Rydberg blockade on a trivalent cage of 4 triangles and 10 hexagons, at detuning Δ = 0.5

Among 24 atoms, the blockaded pairs are the path 1–2–…–24, 1–10, 1–14, 2–7, 3–16, 4–24, 5–12, 6–8, 9–11, 13–23, 15–21, 17–19, 18–24, 20–22. No such pair may be doubly excited. In units of half the Rabi frequency, H = −Σ σˣᵢ − Δk on the allowed configurations, where k counts excited atoms and Δ = 0.5. Bound the lowest energy E₀.

Bounds, including those on Hψ/ψ, ⟨k⟩ and the cliques' levels, are rounded outwards (lower ones down, upper ones up). Widths come from the printed bounds.

Keeping the blockade only inside the cliques {1,2}, {3,16}, {4,5}, {6,7,8}, {9,10,11}, {12,13}, {14,15}, {17,18,19}, {20,21,22}, {23,24} enlarges the space, which can only lower the energy. Each clique is then a superatom whose drive grows as √size, with lowest level −(0.5 + √(0.25 + 4×3))/2 = −2 and −(0.5 + √(0.25 + 4×2))/2 > −1.687, so E₀ ≥ −4×2 − 6×1.687 = −18.122.

Off-diagonal elements are ≤ 0, so E₀ ≥ min Hψ/ψ for any ψ > 0 (Barta). The N(k) configurations with k excitations leave at most F(k) atoms free to be excited. Take ψ = 0.76ᵏ. Then Hψ/ψ (last column) is lowest for an excited set that leaves the most free:
k | N | such a set | its free atoms | F | −k/0.76 − 0.5k − 0.76F ≥
0 | 1 | {} | {1…24} | 24 | −18.24
1 | 24 | {1} | {3…9,11,12,13,15…24} | 20 | −17.02
2 | 240 | {1,3} | {5…9,11,12,13,15,17…24} | 17 | −16.56
3 | 1300 | {1,3,15} | {5…9,11,12,13,17,18,19,20,22,23,24} | 15 | −16.85
4 | 4152 | {1,3,5,7} | {9,11,13,15,17…24} | 12 | −16.39
5 | 7980 | {1,3,5,7,9} | {13,15,17…24} | 10 | −16.68
6 | 9046 | {1,3,5,7,9,13} | {15,17…22,24} | 8 | −16.98
7 | 5716 | {1,3,5,7,9,13,15} | {17,18,19,20,22,24} | 6 | −17.28
8 | 1840 | {1,3,5,7,9,13,15,22} | {17,18,19,24} | 4 | −17.57
9 | 268 | {1,3,5,7,9,13,15,17,24} | {20,22} | 2 | −17.87
10 | 18 | {1,3,5,7,9,13,15,17,20,24} | {} | 0 | −18.16
So this ψ gives E₀ ≥ −18.24. From above, ψ = 0.7ᵏ weights the rows by N×0.49ᵏ ≈ 1, 11.8, 57.6, 153, 239, 225, 125, 38.8, 6.11, 0.436, 0.0144. The unrounded weights give ⟨k⟩ ≥ 4.362, so E₀ ≤ −(0.5 + 2/0.7)⟨k⟩ ≤ −14.64.

Now let ψ be any function of k. Barta gives E₀ ≥ −16.93 if every ratio r(k) = ψ(k+1)/ψ(k) has F(k)r(k) ≤ 16.93 − 0.5k − k/r(k−1). Rounding each down:
  r(0) = 16.93/24 → 0.705
  r(1) = (16.93 − 0.5 − 1/0.705)/20 → 0.75
  r(2) = (16.93 − 1 − 2/0.75)/17 → 0.78
  r(3) = (16.93 − 1.5 − 3/0.78)/15 → 0.772
  r(4) = (16.93 − 2 − 4/0.772)/12 → 0.812
  r(5) = (16.93 − 2.5 − 5/0.812)/10 → 0.827
  r(6) = (16.93 − 3 − 6/0.827)/8 → 0.834
  r(7) = (16.93 − 3.5 − 7/0.834)/6 → 0.839
  r(8) = (16.93 − 4 − 8/0.839)/4 → 0.848
  r(9) = (16.93 − 4.5 − 9/0.848)/2 → 0.908
and finally 16.93 − 5 − 10/0.908 ≈ 0.92 ≥ 0. This is a tridiagonal eigenproblem with squared off-diagonals (k+1)F(k) = 24, 40, 51, 60, 60, 60, 56, 48, 36, 20. Rayleigh's upper bound replaces F(k) by its mean (k+1)N(k+1)/N(k), giving 24, 2²×240/24 ≈ 40.0, 3²×1300/240 ≈ 48.8, 4²×4152/1300 ≈ 51.1, 5²×7980/4152 ≈ 48.0, 6²×9046/7980 ≈ 40.8, 7²×5716/9046 ≈ 31.0, 8²×1840/5716 ≈ 20.6, 9²×268/1840 ≈ 11.8, 10²×18/268 ≈ 6.72.

Or each excited atom brings its own factor:
atoms | neighbours | factor | true occupation ≈
1, 2, 5, 12, 15, 16, 23, 24 | 1: {2,10,14} | 0.83 | 0.23
3, 4, 13, 14 | 3: {2,4,16} | 0.83 | 0.22
6, 7, 10, 11, 17, 18, 21, 22 | 6: {5,7,8} | 0.68 | 0.17
8, 9, 19, 20 | 8: {6,7,9} | 0.68 | 0.18
Of the 30,585 configurations, none is worse than the first of these three:
  none excited, all free: −12×0.83 − 12×0.68 ≥ −18.120
  {2,4,6,9,12,14,16,18,20,23} excited, none free: −5 − 6/0.83 − 4/0.68 ≥ −18.112
  {2,4,6,10,12,14,16,18,20,23} excited, none free: −5 − 6/0.83 − 4/0.68 ≥ −18.112
So E₀ ≥ −18.120, against −18.24 with one factor.

Barta's and Rayleigh's bounds, each optimized separately, with parameters counted after symmetry and widths relative to the 9.8941 that driving provably gains below −5:
  ψ(k), from the two tridiagonal eigenvalues (10 parameters): [−16.9226, −14.6689], 23%
  a factor per excited atom (4 parameters, 0.1 s): [−18.1150, −14.6634], 35%
  × a function of k (13 parameters, 0.3 s): [−16.7908, −14.6856], 21%
  × a factor per free atom (17 parameters, 0.4 s): [−15.5459, −14.8474], 7.1%
  × second-neighbour pair factors (23 parameters, 0.5 s): [−15.3859, −14.8545], 5.4%
  eigenvector (all 30,585 configurations, 0.2 s): [−14.8942, −14.8941]

Eigenvectors also give E₀ ≥ −13.7675 at Δ = 0.25 and −16.1844 at 0.75. By concavity in Δ, the ground state's ⟨k⟩ lies between 4(14.8941 − 13.7675) = 4.5064 and 4(16.1844 − 14.8941) = 5.1612.